Ground-state bootstrap of an anharmonic well in a magnetic field

A spinless particle of unit mass and charge moves in ℝ³, with ħ = 1, in a uniform field B = 4 along z. H = ½(p − A)² + V, with A = ½B(−y, x, 0) and
  V = −(x² + y² + z²) + 0.25(x² + y² + z²)² + xyz.
Bound the ground energy E₀ on both sides.

Bounds, including those on V and trial energies, are rounded outwards (lower ones down, upper ones up). Widths, growth factors and percentages come from the printed numbers.

Expanded,
  H = 0.5p_x² + 0.5p_y² + 0.5p_z² − 2xp_y + 2yp_x + 0.25x⁴ + 0.5x²y² + 0.5x²z² + 0.25y⁴ + 0.5y²z² + 0.25z⁴ + xyz + x² + y² − z².
Means are averaged over the symmetries (x, y) → (−x, −y); (y, z) → (−y, −z) with complex conjugation; (x, y, z) → (y, −x, −z). The equations of motion are
  i[H, x] = p_x + 2y
  i[H, y] = p_y − 2x
  i[H, z] = p_z
  i[H, p_x] = 2p_y − x³ − xy² − xz² − yz − 2x
  i[H, p_y] = −2p_x − x²y − y³ − yz² − xz − 2y
  i[H, p_z] = −x²z − y²z − z³ − xy + 2z
and stationarity gives
  O = xp_x: ⟨p_x²⟩ + 2⟨xp_y⟩ + 2⟨yp_x⟩ − ⟨x⁴⟩ − ⟨x²y²⟩ − ⟨x²z²⟩ − ⟨xyz⟩ − 2⟨x²⟩ = 0
  O = yp_y: ⟨p_y²⟩ − 2⟨xp_y⟩ − 2⟨yp_x⟩ − ⟨x²y²⟩ − ⟨y⁴⟩ − ⟨y²z²⟩ − ⟨xyz⟩ − 2⟨y²⟩ = 0
  O = zp_z: ⟨p_z²⟩ − ⟨x²z²⟩ − ⟨y²z²⟩ − ⟨z⁴⟩ − ⟨xyz⟩ + 2⟨z²⟩ = 0
No operator lowers the ground energy, so ⟨O†[H, O]⟩ ≥ 0:
  O = x − iy: −⟨xp_y⟩ + ⟨yp_x⟩ + 2⟨x²⟩ + 2⟨y²⟩ + 1 ≥ 0
  O = p_x + ip_y: −2⟨p_x²⟩ − 2⟨p_y²⟩ + ⟨x³p_y⟩ − ⟨x²yp_x⟩ + ⟨xy²p_y⟩ + ⟨xz²p_y⟩ − ⟨y³p_x⟩ − ⟨yz²p_x⟩ − ⟨xzp_x⟩ + ⟨yzp_y⟩ + 2⟨xp_y⟩ − 2⟨yp_x⟩ + 2⟨x²⟩ + 2⟨y²⟩ + ⟨z²⟩ + 2 ≥ 0
  O = p_x − ip_y: 2⟨p_x²⟩ + 2⟨p_y²⟩ − ⟨x³p_y⟩ + ⟨x²yp_x⟩ − ⟨xy²p_y⟩ − ⟨xz²p_y⟩ + ⟨y³p_x⟩ + ⟨yz²p_x⟩ + ⟨xzp_x⟩ − ⟨yzp_y⟩ − 2⟨xp_y⟩ + 2⟨yp_x⟩ + 2⟨x²⟩ + 2⟨y²⟩ + ⟨z²⟩ + 2 ≥ 0
  O = p_x − ix: −⟨p_x²⟩ + 2⟨xp_y⟩ − 2⟨yp_x⟩ − ⟨x⁴⟩ − ⟨x²y²⟩ − ⟨x²z²⟩ − ⟨xyz⟩ − 0.5⟨x²⟩ + 0.5⟨y²⟩ + 0.5⟨z²⟩ + 1.5 ≥ 0
  O = p_z − iz: −⟨p_z²⟩ − ⟨x²z²⟩ − ⟨y²z²⟩ − ⟨z⁴⟩ − ⟨xyz⟩ + 0.5⟨x²⟩ + 0.5⟨y²⟩ + 3.5⟨z²⟩ − 0.5 ≥ 0
Products of x and p are Weyl-ordered.

The lowest Landau level and V ≥ −1.751, which a sum of squares proves, give E₀ ≥ 0.249. With mixed moments, H equals 0.6 + Σ v†Gv, where the positive pivots of G's Gaussian elimination show that it is a sum of squares:
  v = (y², x² + z², 1), G = [0.25, 0.1403, −0.5075; 0.1403, 0.25, −0.6464; −0.5075, −0.6464, 1.8221], pivots ≈ 0.25, 0.17, 0.028
    v†Gv = 0.25x⁴ + 0.2806x²y² + 0.5x²z² + 0.25y⁴ + 0.2806y²z² + 0.25z⁴ − 1.2928x² − 1.015y² − 1.2928z² + 1.8221
  v = (p_z, ixy, iz), G = [0.5, −0.3226, −0.3774; −0.3226, 0.2194, 0.25; −0.3774, 0.25, 0.2928], pivots ≈ 0.50, 0.011, 0.0042
    v†Gv = 0.5p_z² + 0.2194x²y² + 0.5xyz + 0.2928z² − 0.3774
  v = (p_y, ip_x, yz, iy, x), G = [0.5, −0.4865, 0, −0.9887, −1; −0.4865, 0.5, 0.0711, 1, 1.056; 0, 0.0711, 0.2194, 0.1011, 0.25; −0.9887, 1, 0.1011, 2.015, 2.096; −1, 1.056, 0.25, 2.096, 2.2928], pivots ≈ 0.50, 0.027, 0.030, 0.0057, 0.0068
    v†Gv = 0.5p_x² + 0.5p_y² − 2xp_y + 2yp_x + 0.2194y²z² + 0.5xyz + 2.2928x² + 2.015y² − 2.0447
So E₀ ≥ 0.6.

By themselves, squares O†O with O above weight 2 add nothing, since their leading terms can't cancel. They count in the rows that impose both ⟨O†O⟩ ≥ 0 and ⟨O†[H, O]⟩ ≥ 0. The weights are 1 for x, y and z and 2 for each momentum. The table has the least and greatest ⟨H⟩ that the constraints allow, for all O up to a weight, from exactly checked semidefinite duals. The width between them is relative to E₀ − min V ≈ 3.16.

constraints | free moments | lower | upper | width | seconds
squares only | 12 | 0.70 | none | — | 0.03
both, weight 2 | 12 | 0.70 | 1.75 | 0.33 | 0.07
both, weight 3 | 32 | 1.322 | 1.67 | 0.11 | 0.2
both, weight 4 | 68 | 1.4025 | 1.54 | 0.044 | 2
both, weight 5 | 135 | 1.40765 | 1.461 | 0.017 | 29

A trial state with 24 oscillator states a mode gives E₀ ≤ 1.40782. With constraints left out at weight 4, each bound's distance from the opposite end of the best interval, [1.40765, 1.40782], grows by the factor in brackets:

restriction | lower | upper
momenta appear in no product | 1.06 (×65) | 1.73 (×2.4)
no product of two momenta | 1.379 (×5.4) | 1.56 (×1.2)
no O above weight 2 mixes variables | 1.14 (×50) | 1.73 (×2.4)
⟨O†[H, O]⟩ ≥ 0 only to weight 3, stationarity kept | 1.326 (×15) | 1.67 (×2.0)
⟨O†O⟩ only to weight 3 | 1.355 (×9.9) | 1.59 (×1.4)

With ⟨H⟩ at most the trial state's energy, the constraints bound other means, beside uncertified values.

mean of | certified at weight 4 | an optimum with squares only
L = xp_y − yp_x | [1.65, 2.34] | 2.28
x² + y² | [1.30, 1.60] | 1.62
(x² + y²)² | [2.36, 3.33] | 3.02

The trial states (x + iy)ᵐ exp(−(x² + y²)/4v − z²/2.24) have energies
  m = 0: 0.25/v − 7111/70000 + 2.56v + 2v² ≤ 1.661 at v = 0.26
  m = 1: 0.5/v − 147111/70000 + 5.12v + 6v² ≤ 1.554 at v = 0.25
  m = 2: 0.75/v − 287111/70000 + 7.68v + 12v² ≤ 1.558 at v = 0.24
At B = 0, weight 4 and a trial state put the ground energy in [−0.01378, −0.01295], so the diamagnetic shift is in [1.4206, 1.4216]. Keeping the zero-field state adds B²⟨x² + y²⟩/8 ≈ 2.71, which is 91% above the shift's upper bound. In other fields, at weight 4:

B | E₀ | ⟨xp_y − yp_x⟩
2 | [0.526, 0.582] | [0.05, 0.52]
6 | [2.32, 2.54] | [1.4, 4.2]
8 | [3.26, 3.54] | [2.0, 6.0]